Three-index conditions on a few orbitals: HPOH with its H1–O–P–H2 dihedral at 150°, (7e, 6o)

The model geometry is planar Cs, with these bond lengths in Å: P–O 1.67; O–H1 0.96; P–H2 1.43. Angles: H1–O–P 109°, H2–P–O 94°. Dihedral: H1–O–P–H2 180°. From there the two halves turn rigidly about P–O, until the dihedral H1–O–P–H2 is 150°. H is the Coulomb Hamiltonian of 7 electrons in the 6 natural orbitals of a doublet CASSCF/cc-pVDZ solution, with 9 inner orbitals kept full. This finite model is defined by its integrals in double precision, and its lower bounds say nothing about the continuum.

Orbitals (main atomic weights):
1: O 2p
2: σ(P–H2); P 3p 46%, H2 1s 42%
3: σ(P–O); O 2p 59%, P 3p 26%
4: P 3p
5: σ*(P–O); P 3p 44%, O 2p 17%, P 3s 12%, non-valence 12%
6: σ*(P–H2); P 3p 48%, H2 1s 38%

The determinant Φ with occupations |222100⟩ and unpaired spins up lies at −416.7400 hartree. E is H's lowest doublet eigenvalue, in millihartree (mEh) from there, and −E will be called the correlation energy. On which orbitals must T1 and T2′ be imposed to mend the DQG lower bound?

Energy bounds are rounded outwards (lower ones down, upper ones up). The gaps and percentages that follow come from the printed numbers.

⟨H⟩ is linear in the one- and two-electron density matrices (the moments), so its minimum under conditions that every state obeys is a lower bound, here certified in interval arithmetic. The minimizing moments are called the optimum. With annihilators a, occupations n = a†a and their total N, ⟨B†B⟩ ≥ 0 for any linear combination B of monomials aa (D), a†a† (Q) or a†a (G). For aaa (T1) or a†aa (T2), the three-electron terms cancel in ⟨B†B + BB†⟩ ≥ 0. T2′ is ⟨B†B + CC†⟩ ≥ 0, where C is of type a†aa and B adds single annihilators to it. With S_z = S = 1/2, the sum rules are ⟨X(N↑ − 4)⟩ = ⟨X(N↓ − 3)⟩ = ⟨XS₊⟩ = 0 for X = 1 or a†a.

Full CI (210 doublet functions) gives a state Ψ with the leading weights |222100⟩ 0.973, |220120⟩ 0.0060, |202102⟩ 0.0050, |121210⟩ 0.0035, |202111⟩ 0.0021, |211111⟩ 0.0015 and occupations 1.994, 1.978, 1.974, 1.005, 0.027, 0.022. Ψ proves E ≤ −42.0770 and is numerically exact, so a lower bound's gap to that is its own slack. DQG gives E ≥ −43.226 in 0.7 s, a gap of 1.149 mEh, or 2.7% of the correlation energy.

Restricted to k orbitals, T1 and T2′ are matrices with one row for each operator, or C(2k,3) + 2k C(2k,2) + 2k rows. The DQG optimum, with (uncertified) occupations 1.993, 1.977, 1.973, 1.006, 0.027, 0.023, violates them by over 10⁻⁵ on 0 of the 15 pairs, 8 of the 20 triples and 15 of the 15 quadruples of orbitals. An eigenvalue is the least value of a condition's mean square over B with coefficients of norm 1. Each line below adds the conditions on one of the most violated sets to DQG, or on all sets of a size at once, as separate matrices.
orbitals | rows | lowest eigenvalue | E ≥ | DQG gap closed
{2,3,5} | 116 | −0.00083 | −43.203 | 2.0%
{3,5,6} | 116 | −0.00053 | −43.190 | 3.1%
{1,4,6} | 116 | −0.00036 | −43.223 | 0.3%
{2,3,5,6} | 288 | −0.0023 | −42.876 | 30%
{1,2,3,5} | 288 | −0.0010 | −43.185 | 3.6%
{2,3,4,5} | 288 | −0.00090 | −43.186 | 3.5%
{1,3,5,6} | 288 | −0.00067 | −43.153 | 6.4%
all pairs | 480 | – | −43.226 | 0%
all triples | 2320 | – | −43.138 | 7.7%
all quadruples | 4320 | – | −42.819 | 35%

Now grow the best of those quadruples, 2 [σ(P–H2)], 3 [σ(P–O)], 5 [σ*(P–O)] and 6 [σ*(P–H2)], by adding each time the orbital that exposes the lowest eigenvalue. The DQG optimum violates T1 on the set. Take B₁ = a₅↓a₂↓a₂↑ and B₂ = a₅↓a₃↓a₂↑ (braces are anticommutators).
rounded mean of | Ψ | DQG
{B₁†, B₁} = n₂↑n₂↓n₅↓ + (1−n₂↑)(1−n₂↓)(1−n₅↓) = 1 − n₂↑ − n₂↓ − n₅↓ + n₂↑n₂↓ + n₂↑n₅↓ + n₂↓n₅↓ | 0.0149 | 0.0125
{B₂†, B₂} = n₂↑n₃↓n₅↓ + (1−n₂↑)(1−n₃↓)(1−n₅↓) | 0.0025 | 0.0009
{B₁†, B₂} = [n₂↑n₅↓ − (1−n₂↑)(1−n₅↓)]a†₂↓a₃↓ = −(1 − n₂↑ − n₅↓)a†₂↓a₃↓ | 0.0053 | 0.0046
In the last column the cross term's size exceeds the Cauchy–Schwarz limit √(0.0125×0.0009) = 0.0034. For B = B₁ − 2B₂, ⟨B†B + BB†⟩ = 0.0125 + 4×0.0009 − 4×0.0046 = −0.0023, against 0.0037 in Ψ.
The DQG optimum violates T2′ on the set. Take B₁ = a†₅↑a₆↓a₃↓ and B₂ = a†₅↑a₅↓a₃↓.
rounded mean of | Ψ | DQG
{B₁†, B₁} = n₃↓(1−n₅↑)n₆↓ + (1−n₃↓)n₅↑(1−n₆↓) = n₅↑ − n₃↓n₅↑ + n₃↓n₆↓ − n₅↑n₆↓ | 0.0126 | 0.0118
{B₂†, B₂} = n₃↓(1−n₅↑)n₅↓ + (1−n₃↓)n₅↑(1−n₅↓) | 0.0028 | 0.0012
{B₁†, B₂} = [n₃↓(1−n₅↑) − (1−n₃↓)n₅↑]a†₆↓a₅↓ = (n₃↓ − n₅↑)a†₆↓a₅↓ | −0.0053 | −0.0044
In the last column the cross term's size exceeds the Cauchy–Schwarz limit √(0.0118×0.0012) = 0.0038. For B = B₁ + 3B₂, ⟨B†B + BB†⟩ = 0.0118 + 9×0.0012 − 6×0.0044 = −0.0038, against 0.0060 in Ψ. With 288 rows on {2,3,5,6} (0.8 s), E ≥ −42.876: 30% of the DQG gap is closed.

Adding orbital 1 or 4 would expose an eigenvalue of −0.0012 or −0.0011, so 1 [O 2p] is next. The previous optimum violates T1 on the enlarged set. Take B₁ = a₅↓a₂↓a₁↓, B₂ = a₆↓a₃↓a₁↓ and B₃ = a₅↓a₃↓a₁↓.
rounded mean of | Ψ | optimum
{B₁†, B₁} = n₁↓n₂↓n₅↓ + (1−n₁↓)(1−n₂↓)(1−n₅↓) = 1 − n₁↓ − n₂↓ − n₅↓ + n₁↓n₂↓ + n₁↓n₅↓ + n₂↓n₅↓ | 0.00775 | 0.00847
{B₂†, B₂} = n₁↓n₃↓n₆↓ + (1−n₁↓)(1−n₃↓)(1−n₆↓) | 0.00880 | 0.00789
{B₃†, B₃} = n₁↓n₃↓n₅↓ + (1−n₁↓)(1−n₃↓)(1−n₅↓) | 0.00308 | 0.00252
{B₁†, B₂} = [n₁↓ + (1−n₁↓)]a†₂↓a†₅↓a₆↓a₃↓ = a†₂↓a†₅↓a₆↓a₃↓ | 0.00161 | 0.00163
{B₁†, B₃} = [n₁↓n₅↓ − (1−n₁↓)(1−n₅↓)]a†₂↓a₃↓ = −(1 − n₁↓ − n₅↓)a†₂↓a₃↓ | 0.00223 | 0.00281
{B₂†, B₃} = [n₁↓n₃↓ − (1−n₁↓)(1−n₃↓)]a†₆↓a₅↓ = −(1 − n₁↓ − n₃↓)a†₆↓a₅↓ | −0.00402 | −0.00357
For B = B₁ − B₂ − 2B₃, the last column gives ⟨B†B + BB†⟩ = 0.00847 + 0.00789 + 4×0.00252 − 2×0.00163 − 4×0.00281 − 4×0.00357 = −0.00234, against 0.00065 in Ψ.
The previous optimum violates T2′ on the enlarged set. Take B₁ = a†₁↓a₅↑a₂↓, B₂ = a†₁↓a₆↑a₃↓ and B₃ = a†₁↓a₆↑a₂↓.
rounded mean of | Ψ | optimum
{B₁†, B₁} = (1−n₁↓)n₂↓n₅↑ + n₁↓(1−n₂↓)(1−n₅↑) = n₁↓ − n₁↓n₂↓ − n₁↓n₅↑ + n₂↓n₅↑ | 0.010638 | 0.009339
{B₂†, B₂} = (1−n₁↓)n₃↓n₆↑ + n₁↓(1−n₃↓)(1−n₆↑) | 0.008278 | 0.008896
{B₃†, B₃} = (1−n₁↓)n₂↓n₆↑ + n₁↓(1−n₂↓)(1−n₆↑) | 0.003748 | 0.003241
{B₁†, B₂} = [(1−n₁↓) + n₁↓]a†₂↓a†₅↑a₆↑a₃↓ = a†₂↓a†₅↑a₆↑a₃↓ | 0.001434 | 0.000934
{B₁†, B₃} = [(1−n₁↓)n₂↓ − n₁↓(1−n₂↓)]a†₅↑a₆↑ = −(n₁↓ − n₂↓)a†₅↑a₆↑ | 0.004661 | 0.004248
{B₂†, B₃} = [(1−n₁↓)n₆↑ − n₁↓(1−n₆↑)]a†₃↓a₂↓ = −(n₁↓ − n₆↑)a†₃↓a₂↓ | −0.002206 | −0.003025
For B = 4B₁ − 3B₂ − 8B₃, the last column gives ⟨B†B + BB†⟩ = 16×0.009339 + 9×0.008896 + 64×0.003241 − 24×0.000934 − 64×0.004248 − 48×0.003025 = −0.002576, against 0.045974 in Ψ. With 580 rows on {1,2,3,5,6} (1.7 s), E ≥ −42.475: 65% of the DQG gap is closed.

Orbital 4 [P 3p] comes last. The previous optimum violates T1 on the enlarged set. Take B₁ = a₆↓a₃↓a₁↓, B₂ = a₅↓a₂↓a₁↓ and B₃ = a₄↓a₃↓a₂↓.
rounded mean of | Ψ | optimum
{B₁†, B₁} = n₁↓n₃↓n₆↓ + (1−n₁↓)(1−n₃↓)(1−n₆↓) = 1 − n₁↓ − n₃↓ − n₆↓ + n₁↓n₃↓ + n₁↓n₆↓ + n₃↓n₆↓ | 0.008803 | 0.008810
{B₂†, B₂} = n₁↓n₂↓n₅↓ + (1−n₁↓)(1−n₂↓)(1−n₅↓) | 0.007751 | 0.007897
{B₃†, B₃} = n₂↓n₃↓n₄↓ + (1−n₂↓)(1−n₃↓)(1−n₄↓) | 0.002841 | 0.002840
{B₁†, B₂} = [n₁↓ + (1−n₁↓)]a†₃↓a†₆↓a₅↓a₂↓ = a†₃↓a†₆↓a₅↓a₂↓ | 0.001609 | 0.001554
{B₁†, B₃} = [n₃↓ + (1−n₃↓)]a†₁↓a†₆↓a₄↓a₂↓ = a†₁↓a†₆↓a₄↓a₂↓ | 0.000077 | 0.000166
{B₂†, B₃} = −[n₂↓ + (1−n₂↓)]a†₁↓a†₅↓a₄↓a₃↓ = −a†₁↓a†₅↓a₄↓a₃↓ | −0.004518 | −0.004676
For B = B₁ − 4B₂ − 7B₃, the last column gives ⟨B†B + BB†⟩ = 0.008810 + 16×0.007897 + 49×0.002840 − 8×0.001554 − 14×0.000166 − 56×0.004676 = −0.002290, against 0.005070 in Ψ. With 1,024 rows on {1,2,3,4,5,6} (6.7 s), E ≥ −42.0881: 99.0% of the DQG gap is closed, and 0.0111 mEh (0.026% of the correlation energy) is left.

Leaving one orbital out loses part of the full gain, from DQG to T1 and T2′ on all orbitals:
orbital | occupation in Ψ | E ≥ | share of the full gain lost
1 [O 2p] | 1.994 | −42.609 | 46%
2 [σ(P–H2)] | 1.978 | −42.938 | 75%
3 [σ(P–O)] | 1.974 | −43.007 | 81%
4 [P 3p] | 1.005 | −42.475 | 34%
5 [σ*(P–O)] | 0.027 | −43.010 | 81%
6 [σ*(P–H2)] | 0.022 | −43.018 | 82%

So 5 of the 6 orbitals, with 57% of the rows, bring 66% of what all 6 gain.